Temple and Schur bounds for Cr₄Gd as a 5-site fragment of the honeycomb lattice

Sites 1, 3, 4, 5 are Cr³⁺ (s = 3/2); site 2 is Gd³⁺ (s = 7/2). H = Σ J Sᵢ·Sⱼ over 4 bonds (model values, cm⁻¹):
J = 20 on 1–3, 3–4, 3–5
J = 1 on 2–4
Bound E(S), the lowest energy of total spin S, and find the ground state's spin.

Bounds are rounded outwards (lower ones down, upper ones up), and the squared elements w and the terms of Schur's sum are rounded up. Errors and differences come from the printed numbers.

With S(…) summing spins, H is H₀ = 20 S(1,4,5)·S₃ plus V = S₂·S₄. If S(1,5), S(1,4,5) and S(1,3,4,5) have spins a, b and c, H₀ has Kambe's levels ε = −10 b(b+1) + 10 c(c+1) − 37.5. Also S₂·S₄ ≥ −(3/2)×(7/2 + 1) = −6.75.

By Weyl, a sector's nth level is at least its nth ε − 6.75; ρ is this bound for n = 2. Its first Kambe state has ⟨H⟩ = η ≥ E, where each bond of V adds J × projection factors × the dot product of the groups it joins. V's squared elements w to other states follow from 6j symbols, and only nonzero ones are listed. Temple gives E ≥ η − Σw/(ρ − η) if η < ρ. The Schur complement gives E ≥ L if L < ρ and Σ w/(ε − 6.75 − L) ≤ η − L.

S = 1/2, 16 multiplets: (a, b, c) = (3, 9/2, 3) at ε = −165, (3, 9/2, 4) at −85, (2, 7/2, 3) at −75, (3, 7/2, 3) at −75, …
  η = −165 + 1×(11/24)×(−27/2) = −171.1875, and ρ = −91.75.
  To (3, 9/2, 4) at −85: w < 0.10027
  To (3, 7/2, 3) at −75: w = 405/256 < 1.5821
  To (3, 7/2, 4) at 5: w < 0.0013021
  Temple: E ≥ −171.1875 − 1.6836721/79.4375 ≥ −171.2087.
  Schur: L = −171.20646 works, as 0.10027/79.45646 + 1.5821/89.45646 + 0.0013021/169.45646 ≤ 0.001262 + 0.017686 + 0.000008 = 0.018956 ≤ 0.01896.

S = 3/2, 30 multiplets: (a, b, c) = (3, 9/2, 3) at ε = −165, (2, 7/2, 2) at −135, (3, 7/2, 2) at −135, (3, 9/2, 4) at −85, …
  η = −165 + 1×(11/24)×(−12) = −170.5, and ρ = −141.75.
  To (3, 7/2, 2) at −135: w < 2.009
  To (3, 9/2, 4) at −85: w < 0.382
  To (3, 7/2, 3) at −75: w = 5/4 = 1.25
  To (3, 7/2, 4) at 5: w < 0.004961
  Temple: E ≥ −170.5 − 3.645961/28.75 ≥ −170.6269.
  Schur: L = −170.5887 works, as 2.009/28.8387 + 0.382/78.8387 + 1.25/88.8387 + 0.004961/168.8387 ≤ 0.06967 + 0.00485 + 0.01408 + 0.00003 = 0.08863 ≤ 0.0887.

S = 5/2, 40 multiplets: (a, b, c) = (3, 9/2, 3) at ε = −165, (2, 7/2, 2) at −135, (3, 7/2, 2) at −135, (1, 5/2, 1) at −105, …
  η = −165 + 1×(11/24)×(−19/2) = −8129/48, between −169.35417 and −169.35416, and ρ = −141.75.
  To (3, 7/2, 2) at −135: w < 4.762
  To (3, 9/2, 4) at −85: w < 0.7878
  To (3, 7/2, 3) at −75: w < 0.7835
  To (3, 7/2, 4) at 5: w < 0.01024
  Temple: E ≥ −169.35417 − 6.34354/27.60416 ≥ −169.5840.
  Schur: L = −169.5447 works, as 4.762/27.7947 + 0.7878/77.7947 + 0.7835/87.7947 + 0.01024/167.7947 ≤ 0.17133 + 0.01013 + 0.00893 + 0.00007 = 0.19046 ≤ 0.19053.

S = 7/2, 44 multiplets: (a, b, c) = (3, 9/2, 3) at ε = −165, (2, 7/2, 2) at −135, (3, 7/2, 2) at −135, (1, 5/2, 1) at −105, …
  η = −165 + 1×(11/24)×(−6) = −167.75, and ρ = −141.75.
  To (3, 7/2, 2) at −135: w < 7.367
  To (3, 9/2, 4) at −85: w < 1.223
  To (3, 7/2, 3) at −75: w = 5/16 = 0.3125
  To (3, 7/2, 4) at 5: w < 0.01588
  Temple: E ≥ −167.75 − 8.91838/26 ≥ −168.0931.
  Schur: L = −168.0499 works, as 7.367/26.2999 + 1.223/76.2999 + 0.3125/86.2999 + 0.01588/166.2999 ≤ 0.28012 + 0.01603 + 0.00363 + 0.0001 = 0.29988 ≤ 0.2999.

Diagonalization certifies −171.2057040 ≤ E(1/2) ≤ −171.2057039. Errors from that upper end, relative to η − E ≈ −171.1875 + 171.2057039 = 0.0182039, with Schur and Ritz keeping the lowest Kambe states exactly:
  Weyl: ≥ −171.75 (2990%)
  Temple: ≥ −171.2087 (16%)
  1 state: ≥ −171.20646 (4.2%), ≤ −171.1875 (100%)
  2 states: ≥ −171.20637 (3.7%), ≤ −171.1887 (93%)
  4 states: ≥ −171.2057045 (<0.01%), ≤ −171.205688 (0.087%)
With the true second level, about −91.035, in place of ρ, Temple's formula would give −171.1875 − 1.6836721/80.1525 ≈ −171.2085, an error of 15%.

For other spins Weyl gives E(9/2) ≥ −171.75 from (3, 9/2, 3), E(11/2) ≥ −171.75 from (3, 9/2, 3), E(13/2) ≥ −171.75 from (3, 9/2, 3), E(15/2) ≥ −91.75 from (3, 9/2, 4), and no less for the rest. Schur improves that to E(9/2) ≥ −166.0614, E(11/2) ≥ −163.5022 and E(13/2) ≥ −160.2169. So S = 1/2 is lowest, by between −170.5887 + 171.2057039 = 0.6170039 and −170.5 + 171.205704 = 0.705704 cm⁻¹.